Beyond T2 with three-electron density matrices: diborane (B₂H₆) with B1–H3 at 2.4 Å, (6e, 6o)

The model geometry is D2h, with these bond lengths in Å: B1–H1, B1–H2, B2–H1, B2–H2 1.32; B1–H3, B1–H4, B2–H5, B2–H6 1.20. Angles: B2–H1–B1 83°, H3–B1–H1 109°. Dihedrals: B2–H1–B1–H2 0°, H3–B1–H1–B2 about 113°. From there B1–H3 is set to 2.4 Å, the pieces moving rigidly. H is the Coulomb Hamiltonian of 6 electrons in the 6 natural orbitals of a ¹A′ CASSCF/def2-SVP solution, with 5 inner orbitals (5 a′) kept full. This finite model is defined by its integrals in double precision, and its lower bounds say nothing about the continuum.

Orbitals (Cs labels; main atomic weights):
1 (a′): σ(B–H); H1/H2 1s 33%, B2 2p 24%, B1 2p 20%
2 (a″): σ(B–H); H1/H2 1s 50%, B1 2p 25%
3 (a′): σ(B1–H3); H3 1s 54%, B1 2p 34%
4 (a′): σ*(B1–H3); H3 1s 45%, B1 2p 38%
5 (a″): nonbonding; B1 2p 51%, B2 2p 34%, non-valence 14%
6 (a′): nonbonding; B1 2p 31%, B1 2s 23%, B2 2s 15%, non-valence 12%

The determinant Φ with occupations |222000⟩ lies at −52.6100 hartree. E is H's lowest singlet eigenvalue, in millihartree (mEh) from there, and −E will be called the correlation energy. How much of the gap that the two-electron conditions leave do the four three-electron conditions close, and which of them matter?

Energy bounds are rounded outwards (lower ones down, upper ones up). The gaps and percentages that follow come from the printed numbers.

⟨H⟩ is linear in the one- and two-electron density matrices (the moments), so its minimum under conditions that every state obeys is a lower bound, here certified in interval arithmetic. The minimizing moments are called the optimum. With annihilators a, occupations n = a†a and their total N, ⟨B†B⟩ ≥ 0 for any linear combination B of monomials aa (D), a†a† (Q) or a†a (G). For aaa (T1) or a†aa (T2), the three-electron terms cancel in ⟨B†B + BB†⟩ ≥ 0. The moments are spin-invariant, and obey the sum rules ⟨X(N − 6)⟩ = ⟨XS_z⟩ = 0 for X = 1 or a†a.

Full CI (95 ¹A′ functions) gives a state Ψ with the leading weights |222000⟩ 0.859, |220200⟩ 0.123, |112011⟩ 0.0062, |202020⟩ 0.0044, |022002⟩ 0.0019, |211110⟩ 0.0010. Ψ proves E ≤ −88.3657 and is numerically exact, so a lower bound's gap to that is its own slack. With two-electron moments alone:
conditions | E ≥ | gap | gap over −E | seconds
DQG | −90.74 | 2.3743 | 2.7% | 0.09
DQG+T1 | −88.906 | 0.5403 | 0.61% | 0.2
DQG+T1+T2 | −88.4227 | 0.0570 | 0.065% | 0.7

T1 and T2 each ask only that a sum of two squares be positive. With three-electron moments as further unknowns, each square can be held positive alone: ⟨B†B⟩ ≥ 0 for B of type aaa (D3) and a†a†a† (Q3), which add up to T1, and a†aa (E3) and a†a†a (F3), which add up to T2. The sum rules, now also with X = a†a†aa, tie the 20 electron triples to the 15 pairs. The unknowns grow from 204 to 1,579, and the new conditions are matrices of these sizes, by spatial symmetry.
operators | a′ | a″
D3, Q3, spin 1/2 | 36 | 34
D3, Q3, spin 3/2 | 8 | 12
E3, F3, spin 1/2 | 112 | 104
E3, F3, spin 3/2 | 44 | 46

Each line below adds some of them to DQG+T1+T2. An eigenvalue is the least value of a condition's mean square over B with coefficients of norm 1, and the last column has those below −10⁻⁵ of the conditions left out, at the optimum found. That optimum is uncertified. Its three-electron moments do not enter ⟨H⟩ and need not be unique, so one violated inequality can sometimes be mended at no cost, even where the whole condition cannot.
added | E ≥ | gap over −E | share of the DQG+T1+T2 gap closed | seconds | eigenvalues
D3 and Q3 | −88.4226 | 0.064% | 0.2% | 4.8 | E3 −0.0011, F3 −0.0011
E3 | −88.3722 | 0.0074% | 89% | 5.9 | Q3 −0.00011, F3 −0.00012
F3 | −88.3727 | 0.0079% | 88% | 6.1 | D3 −0.00010, E3 −0.00016
E3 and F3 | −88.3666 | 0.0010% | 98% | 7.2 | –
all four | −88.3665 | 0.00091% | 99% | 7.9 | –

With D3 and Q3, the optimum violates F3, for example on orbitals 2 [σ(B–H)], 3 [σ(B1–H3)], 4 [σ*(B1–H3)] and 5 [nonbonding]. Take B₁ = n₂↓a†₅↑, B₂ = a†₄↑a†₅↑a₃↑, B₃ = a†₃↓a†₅↑a₄↓ and B₄ = a†₂↑a†₂↓a₅↓.
rounded mean of | Ψ | optimum
B₁†B₁ = n₂↓(1−n₅↑) = n₂↓ − n₂↓n₅↑ | 0.98548 | 0.98541
B₂†B₂ = n₃↑(1−n₄↑)(1−n₅↑) | 0.86492 | 0.86476
B₃†B₃ = (1−n₃↓)n₄↓(1−n₅↑) | 0.12388 | 0.12392
B₄†B₄ = (1−n₂↑)(1−n₂↓)n₅↓ | 0.00513 | 0.00515
B₁†B₂ = −n₂↓(1−n₅↑)a†₄↑a₃↑ | 0.00018 | 0.00018
B₁†B₃ = −n₂↓(1−n₅↑)a†₃↓a₄↓ | 0.00021 | 0.00025
B₁†B₄ = −a†₂↓a₅↑a₂↓a†₂↑a†₂↓a₅↓ = −a†₂↑a†₂↓a₅↓a₅↑ | 0.07077 | 0.07094
B₂†B₃ = (1−n₅↑)a†₃↑a†₃↓a₄↓a₄↑ | −0.32682 | −0.32687
B₂†B₄ = a†₃↑a₅↑a₄↑a†₂↑a†₂↓a₅↓ = a†₂↑a†₂↓a†₃↑a₅↓a₅↑a₄↑ | −0.00104 | −0.00195
B₃†B₄ = a†₄↓a₅↑a₃↓a†₂↑a†₂↓a₅↓ = a†₂↑a†₂↓a†₄↓a₅↓a₅↑a₃↓ | 0.00044 | 0.00015
For B = B₁ − 4B₂ − 10B₃ − 14B₄, the last column gives ⟨B†B⟩ = 0.98541 + 16×0.86476 + 100×0.12392 + 196×0.00515 − 8×0.00018 − 20×0.00025 − 28×0.07094 − 80×0.32687 − 112×0.00195 + 280×0.00015 = −0.09579, against 0.09160 in Ψ. T2 lets this pass, because the optimum's ⟨BB†⟩ is about 194, which makes up for it. Imposing this 4×4 block alone gains next to nothing.

With E3, the optimum violates F3, for example on orbitals 2 [σ(B–H)], 3 [σ(B1–H3)], 4 [σ*(B1–H3)] and 5, 6 [nonbonding]. Take B₁ = n₃↑a†₆↑, B₂ = a†₆↑a†₆↓a₄↓, B₃ = a†₅↑a†₅↓a₄↓ and B₄ = a†₂↑a†₂↓a₄↓.
rounded mean of | Ψ | optimum
B₁†B₁ = n₃↑(1−n₆↑) = n₃↑ − n₃↑n₆↑ | 0.868064 | 0.868055
B₂†B₂ = n₄↓(1−n₆↑)(1−n₆↓) | 0.124296 | 0.124310
B₃†B₃ = n₄↓(1−n₅↑)(1−n₅↓) | 0.123560 | 0.123564
B₄†B₄ = (1−n₂↑)(1−n₂↓)n₄↓ | 0.000842 | 0.000796
B₁†B₂ = n₃↑(1−n₆↑)a†₆↓a₄↓ | −0.000789 | −0.000794
B₁†B₃ = n₃↑a†₅↑a†₅↓a₆↑a₄↓ | 0.000708 | 0.000708
B₁†B₄ = n₃↑a†₂↑a†₂↓a₆↑a₄↓ | −0.006849 | −0.006861
B₂†B₃ = n₄↓a†₅↑a†₅↓a₆↓a₆↑ | 0.000402 | 0.000404
B₂†B₄ = n₄↓a†₂↑a†₂↓a₆↓a₆↑ | −0.003698 | −0.003735
B₃†B₄ = n₄↓a†₂↑a†₂↓a₅↓a₅↑ | −0.008933 | −0.008914
For B = B₁ + 3B₂ + 7B₃ + 100B₄, the last column gives ⟨B†B⟩ = 0.868055 + 9×0.124310 + 49×0.123564 + 10000×0.000796 − 6×0.000794 + 14×0.000708 − 200×0.006861 + 42×0.000404 − 600×0.003735 − 1400×0.008914 = −0.069203, against 0.388430 in Ψ. T2 lets this pass, because the optimum's ⟨BB†⟩ is about 8515, which makes up for it. Imposing this 4×4 block alone gains next to nothing.

With F3, the optimum violates E3, for example on orbitals 1, 2 [σ(B–H)], 4 [σ*(B1–H3)] and 5, 6 [nonbonding]. Take B₁ = a†₄↓a₁↓a₁↑, B₂ = a†₄↓a₂↓a₂↑, B₃ = a†₄↓a₅↓a₅↑ and B₄ = a†₄↓a₆↓a₆↑.
rounded mean of | Ψ | optimum
B₁†B₁ = n₁↑n₁↓(1−n₄↓) = n₁↑n₁↓ − n₁↑n₁↓n₄↓ | 0.864649 | 0.864634
B₂†B₂ = n₂↑n₂↓(1−n₄↓) | 0.861502 | 0.861478
B₃†B₃ = (1−n₄↓)n₅↑n₅↓ | 0.005006 | 0.005000
B₄†B₄ = (1−n₄↓)n₆↑n₆↓ | 0.002813 | 0.002801
B₁†B₂ = (1−n₄↓)a†₁↑a†₁↓a₂↓a₂↑ | 0.002779 | 0.002775
B₁†B₃ = (1−n₄↓)a†₁↑a†₁↓a₅↓a₅↑ | −0.021052 | −0.020997
B₁†B₄ = (1−n₄↓)a†₁↑a†₁↓a₆↓a₆↑ | −0.040843 | −0.040818
B₂†B₃ = (1−n₄↓)a†₂↑a†₂↓a₅↓a₅↑ | −0.061834 | −0.061857
B₂†B₄ = (1−n₄↓)a†₂↑a†₂↓a₆↓a₆↑ | −0.026304 | −0.026271
B₃†B₄ = (1−n₄↓)a†₅↑a†₅↓a₆↓a₆↑ | 0.002817 | 0.002790
For B = 2B₁ + 3B₂ + 31B₃ + 27B₄, the last column gives ⟨B†B⟩ = 4×0.864634 + 9×0.861478 + 961×0.005000 + 729×0.002801 + 12×0.002775 − 124×0.020997 − 108×0.040818 − 186×0.061857 − 162×0.026271 + 1674×0.002790 = −0.010749, against 0.038699 in Ψ. T2 lets this pass, because the optimum's ⟨BB†⟩ is about 207, which makes up for it. Imposing this 4×4 block alone gains next to nothing.

The optima can be compared with Ψ. In this selection, n with no arrow counts both spins, and S is an orbital's spin.
rounded mean of | Ψ | all four | DQG+T1+T2 | DQG
n₁ | 1.986 | 1.986 | 1.986 | 1.985
n₂ | 1.979 | 1.979 | 1.979 | 1.976
n₃ | 1.748 | 1.748 | 1.748 | 1.747
n₄ | 0.252 | 0.252 | 0.252 | 0.253
n₅ | 0.020 | 0.020 | 0.020 | 0.024
n₆ | 0.015 | 0.015 | 0.015 | 0.015
a†₄↑a†₄↓a₃↓a₃↑ | −0.330 | −0.330 | −0.330 | −0.331
a†₅↑a†₅↓a₂↓a₂↑ | −0.071 | −0.071 | −0.071 | −0.078
a†₆↑a†₆↓a₁↓a₁↑ | −0.047 | −0.047 | −0.047 | −0.059
S₁·S₂ | −0.005 | −0.005 | −0.005 | −0.004
S₅·S₆ | −0.004 | −0.004 | −0.004 | −0.004

So −88.3665 ≤ E ≤ −88.3657. The three-electron conditions divide the gap by about 0.0570/0.0008 = 71, for 11 times the run time.